Order of two Bloch levels at k = (1/2, 1/2, 0) in a body-centred tetragonal lattice with space group I4

A particle in the infinite continuum has H = −∇² + V, with

V = 1.5 C₁ + 1.5 C₂ − C₃
C₁ = cos x sin z + cos y sin z
C₂ = cos x cos y
C₃ = cos(2x − y) cos z + cos(x + 2y) cos z

The coordinates are the phases bᵢ·r of the conventional cell's reciprocal basis, so ∇² = ∂x² + ∂y² + 0.75∂z², with energies in units of ħ²b₁²/2m. Reciprocal vectors G = (h, j, l) have integer entries with h + j + l even, and |G|² = h² + j² + 0.75l².

At Bloch vector k = (1/2, 1/2, 0), sector A is odd under (x, y, z) → (−x, −y, z). Sector B is even under (−x, −y, z). Bound their lowest levels, E_A and E_B, and Δ = E_B − E_A.

Bounds are rounded outwards (lower ones down, upper ones up). Percentages, and bounds on Δ for this V, come from the printed numbers.

Term by term V ≥ −(1.5×2 + 1.5×1 + 1×2) = −6.5, and subdividing the cell proves V ≥ v = −2.61.

Sector A has symmetrized waves of kinetic energy 0.5, 1.25, 1.25, …, of which 20 are needed.

function | kinetic energy t | mean square
f₁ = sin(x/2 + y/2) | 0.5 | 1/2
f₂ = sin(x/2 − y/2) sin z | 1.25 | 1/4
f₃ = sin(3x/2 − y/2) | 2.5 | 1/2
f₄ = sin(x/2 − 3y/2) | 2.5 | 1/2
f₅ = sin(3x/2 + y/2) sin z | 3.25 | 1/4
f₆ = sin(x/2 + 3y/2) sin z | 3.25 | 1/4
f₇ = sin(x/2 + 3y/2) cos z | 3.25 | 1/4
f₈ = sin(x/2 + y/2) cos 2z | 3.5 | 1/4
f₉ = sin(3x/2 + 3y/2) | 4.5 | 1/2
f₁₀ = sin(3x/2 − 3y/2) cos z | 5.25 | 1/4
f₁₁ = sin(3x/2 − y/2) cos 2z | 5.5 | 1/4
f₁₂ = sin(5x/2 + y/2) | 6.5 | 1/2
f₁₃ = sin(5x/2 − y/2) sin z | 7.25 | 1/4
f₁₄ = sin(5x/2 − y/2) cos z | 7.25 | 1/4
f₁₅ = sin(3x/2 + 3y/2) cos 2z | 7.5 | 1/4
f₁₆ = sin(5x/2 + 3y/2) sin z | 9.25 | 1/4
f₁₇ = sin(3x/2 + 5y/2) cos z | 9.25 | 1/4
f₁₈ = sin(5x/2 + y/2) cos 2z | 9.5 | 1/4
f₁₉ = sin(7x/2 − y/2) sin 2z | 15.5 | 1/4
f₂₀ = sin(5x/2 + 5y/2) sin 2z | 15.5 | 1/4

C₁f₁ = (1/2) f₅ + (1/2) f₆
C₂f₁ = −(1/4) f₁ + (1/4) f₃ − (1/4) f₄ + (1/4) f₉
C₃f₁ = −(1/2) f₇ − (1/2) f₁₀ + (1/2) f₁₄ + (1/2) f₁₇
Vf₁ = −0.375 f₁ + 0.375 f₃ − 0.375 f₄ + 0.75 f₅ + 0.75 f₆ + 0.5 f₇ + 0.375 f₉ + 0.5 f₁₀ − 0.5 f₁₄ − 0.5 f₁₇
C₁f₅ = (1/4) f₁ + (1/4) f₃ − (1/4) f₈ + (1/4) f₉ − (1/4) f₁₁ + (1/4) f₁₂ − (1/4) f₁₅ − (1/4) f₁₈
C₂f₅ = (1/4) f₂ + (1/4) f₆ + (1/4) f₁₃ + (1/4) f₁₆
C₃f₅ = (1/4) f₁₉ + (1/4) f₂₀
Vf₅ = 0.375 f₁ + 0.375 f₂ + 0.375 f₃ + 0.375 f₆ − 0.375 f₈ + 0.375 f₉ − 0.375 f₁₁ + 0.375 f₁₂ + 0.375 f₁₃ − 0.375 f₁₅ + 0.375 f₁₆ − 0.375 f₁₈ − 0.25 f₁₉ − 0.25 f₂₀

So f₁ has energy θ = 0.5 − 0.375 = 0.125, and squared couplings (after normalization) w₃ = 0.375² = 0.140625, w₄ = 0.375² = 0.140625, w₅ = 0.75²/2 = 0.28125, w₆ = 0.75²/2 = 0.28125, w₇ = 0.5²/2 = 0.125, w₉ = 0.375² = 0.140625, w₁₀ = 0.5²/2 = 0.125, w₁₄ = 0.5²/2 = 0.125 and w₁₇ = 0.5²/2 = 0.125. Orthogonal to f₁ and f₅, H ≥ t + v ≥ 1.25 − 2.61 = −1.36. So E = −1.4 is a lower bound if the Schur complement of H − E on f₁ and f₅ is nonnegative. Each other function lowers that by at most the product of its couplings over t + v − E, which leaves 1/2 × [[a, b], [b, c]], with
a = 1.525 − 0.28125/1.29 − 0.40625/2.04 − 0.140625/3.29 − 0.125/4.04 − 0.125/6.04 − 0.125/8.04 ≥ 0.997
c = 2.325 − 0.0703125/0.04 − 0.140625/1.29 − 0.0703125/2.04 − 0.0703125/2.29 − 0.140625/3.29 − 0.0703125/4.29 − 0.140625/5.29 − 0.0703125/6.04 − 0.0703125/6.29 − 0.0703125/8.04 − 0.0703125/8.29 − 0.0625/14.29 ≥ 0.262
|b| = |0.375 − 0.140625/1.29 − 0.140625/2.04 − 0.140625/3.29| ≤ 0.155
As a > 0 and ac ≥ b², E_A ≥ −1.4. From above, f₁ + u f₅ has energy (0.125 + 0.75 u + 1.625 u²)/(1 + 0.5 u²), and u = −0.23 gives E_A ≤ 0.04.

Sector B starts at t = 0.5, 1.25, 1.25, …, of which 19 are needed.

function | t | mean square
g₁ = cos(x/2 + y/2) | 0.5 | 1/2
g₂ = cos(x/2 − y/2) sin z | 1.25 | 1/4
g₃ = cos(3x/2 − y/2) | 2.5 | 1/2
g₄ = cos(x/2 − 3y/2) | 2.5 | 1/2
g₅ = cos(3x/2 + y/2) sin z | 3.25 | 1/4
g₆ = cos(x/2 + 3y/2) cos z | 3.25 | 1/4
g₇ = cos(x/2 + 3y/2) sin z | 3.25 | 1/4
g₈ = cos(x/2 + y/2) cos 2z | 3.5 | 1/4
g₉ = cos(3x/2 + 3y/2) | 4.5 | 1/2
g₁₀ = cos(3x/2 − 3y/2) cos z | 5.25 | 1/4
g₁₁ = cos(3x/2 − 3y/2) sin z | 5.25 | 1/4
g₁₂ = cos(3x/2 − y/2) cos 2z | 5.5 | 1/4
g₁₃ = cos(3x/2 − y/2) sin 2z | 5.5 | 1/4
g₁₄ = cos(x/2 − 3y/2) cos 2z | 5.5 | 1/4
g₁₅ = cos(5x/2 − y/2) cos z | 7.25 | 1/4
g₁₆ = cos(3x/2 + 3y/2) sin 2z | 7.5 | 1/4
g₁₇ = cos(3x/2 + 5y/2) cos z | 9.25 | 1/4
g₁₈ = cos(x/2 + 5y/2) sin 2z | 9.5 | 1/4
g₁₉ = cos(5x/2 − 3y/2) sin 2z | 11.5 | 1/4

C₁g₁ = g₂ + (1/2) g₅ + (1/2) g₇
C₂g₁ = (1/4) g₁ + (1/4) g₃ + (1/4) g₄ + (1/4) g₉
C₃g₁ = (1/2) g₆ + (1/2) g₁₀ + (1/2) g₁₅ + (1/2) g₁₇
Vg₁ = 0.375 g₁ + 1.5 g₂ + 0.375 g₃ + 0.375 g₄ + 0.75 g₅ − 0.5 g₆ + 0.75 g₇ + 0.375 g₉ − 0.5 g₁₀ − 0.5 g₁₅ − 0.5 g₁₇
C₁g₂ = (1/2) g₁ + (1/4) g₃ + (1/4) g₄ − (1/2) g₈ − (1/4) g₁₂ − (1/4) g₁₄
C₂g₂ = (1/4) g₂ + (1/4) g₅ + (1/4) g₇ + (1/4) g₁₁
C₃g₂ = (1/4) g₁₃ + (1/4) g₁₆ + (1/4) g₁₈ + (1/4) g₁₉
Vg₂ = 0.75 g₁ + 0.375 g₂ + 0.375 g₃ + 0.375 g₄ + 0.375 g₅ + 0.375 g₇ − 0.75 g₈ + 0.375 g₁₁ − 0.375 g₁₂ − 0.25 g₁₃ − 0.375 g₁₄ − 0.25 g₁₆ − 0.25 g₁₈ − 0.25 g₁₉

Here θ = 0.5 + 0.375 = 0.875, and w₂ = 1.5²/2 = 1.125, w₃ = 0.375² = 0.140625, w₄ = 0.375² = 0.140625, w₅ = 0.75²/2 = 0.28125, w₆ = 0.5²/2 = 0.125, w₇ = 0.75²/2 = 0.28125, w₉ = 0.375² = 0.140625, w₁₀ = 0.5²/2 = 0.125, w₁₅ = 0.5²/2 = 0.125 and w₁₇ = 0.5²/2 = 0.125. Keeping g₁ and g₂, with E = −1.37 below 1.25 − 2.61:
a = 2.245 − 0.28125/1.26 − 0.6875/2.01 − 0.140625/3.26 − 0.125/4.01 − 0.125/6.01 − 0.125/8.01 ≥ 1.569
c = 1.4975 − 0.28125/1.26 − 0.140625/2.01 − 0.28125/2.26 − 0.0703125/4.01 − 0.171875/4.26 − 0.03125/6.26 − 0.03125/8.26 − 0.03125/10.26 ≥ 1.01
|b| = |0.75 − 0.28125/1.26 − 0.28125/2.01| ≤ 0.387
As a > 0 and ac ≥ b², E_B ≥ −1.37. From above, g₁ + u g₂ has energy (0.875 + 1.5 u + 0.8125 u²)/(1 + 0.5 u²), and u = −1 gives E_B ≤ 0.13.

So far −1.41 ≤ Δ ≤ 1.53, which leaves the order open. Now let P project on a sector's n functions of least kinetic energy, listed above or not. Ritz's upper bound ignores the rest. Schur's lower bound keeps the couplings to them, but lowers V to −2.61 among them. Aronszajn's lowers W = V + 2.61 ≥ 0 to WP(PWP)⁻¹PW, and also bounds the second level, which Temple's inequality needs.

sector | n | Ritz (upper) | Schur | Aronszajn | Temple | (upper − best lower)/splitting | time
A | 1 | 0.13 | −1.37 | −1.37 | no bound | 940% | 4 ms
A | 3 | 0.13 | −0.85 | −0.66 | no bound | 495% | 4 ms
A | 9 | −0.14 | −0.28 | −0.27 | −1.26 | 81% | 5 ms
A | 20 | −0.183 | −0.243 | −0.238 | −0.764 | 34% | 7 ms
A | 44 | −0.2216 | −0.2248 | −0.2246 | −0.2777 | 1.9% | 12 ms
A | 107 | −0.224097 | −0.224174 | −0.224172 | −0.226605 | 0.047% | 35 ms
A | 240 | −0.22416447 | −0.22416508 | −0.22416507 | −0.22419718 | 0.00038% | 0.1 s
B | 1 | 0.88 | −1.87 | −1.47 | no bound | 1473% | 4 ms
B | 3 | 0.13 | −0.63 | −0.32 | no bound | 282% | 5 ms
B | 9 | 0.07 | −0.29 | −0.22 | −1.70 | 182% | 5 ms
B | 20 | −0.036 | −0.077 | −0.075 | −0.271 | 24% | 7 ms
B | 44 | −0.0611 | −0.0657 | −0.0655 | −0.1030 | 2.8% | 13 ms
B | 107 | −0.064567 | −0.064640 | −0.064639 | −0.065929 | 0.045% | 36 ms
B | 240 | −0.06463118 | −0.06463145 | −0.06463145 | −0.06463977 | 0.00017% | 0.1 s

Hence 0.15953302 ≤ Δ ≤ 0.15953389, and A is lower. Among all the levels at this k (uncertified), E_A is band 1 and E_B is band 2.

First-order perturbation theory gives Δ = 0.75. Second order gives 0.125 − 0.28125/2 − 0.6875/2.75 − 0.140625/4 − 0.125/4.75 − 0.125/6.75 − 0.125/8.75 ≈ −0.360 for A, which is provably too low, by about 85% of |Δ|. For B it gives 0.875 − 1.125/0.75 − 0.28125/2 − 0.6875/2.75 − 0.140625/4 − 0.125/4.75 − 0.125/6.75 − 0.125/8.75 ≈ −1.110, which is provably too low, by about 655% of |Δ|.

By Hellmann–Feynman, ⟨C⟩ is a level's slope in that term's amplitude. The means in the converged states are uncertified, and the last column is proved.

term | mean in f₁ | in state A | in g₁ | in state B | Δ without the term
C₁ | 0 | −0.13 | 0 | −0.79 | [0.689, 0.690]
C₂ | −1/4 | −0.40 | 1/4 | 0.25 | [−0.813, −0.812]
C₃ | 0 | 0.18 | 0 | 0.14 | [0.136, 0.137]

Removing C₂ reverses the order.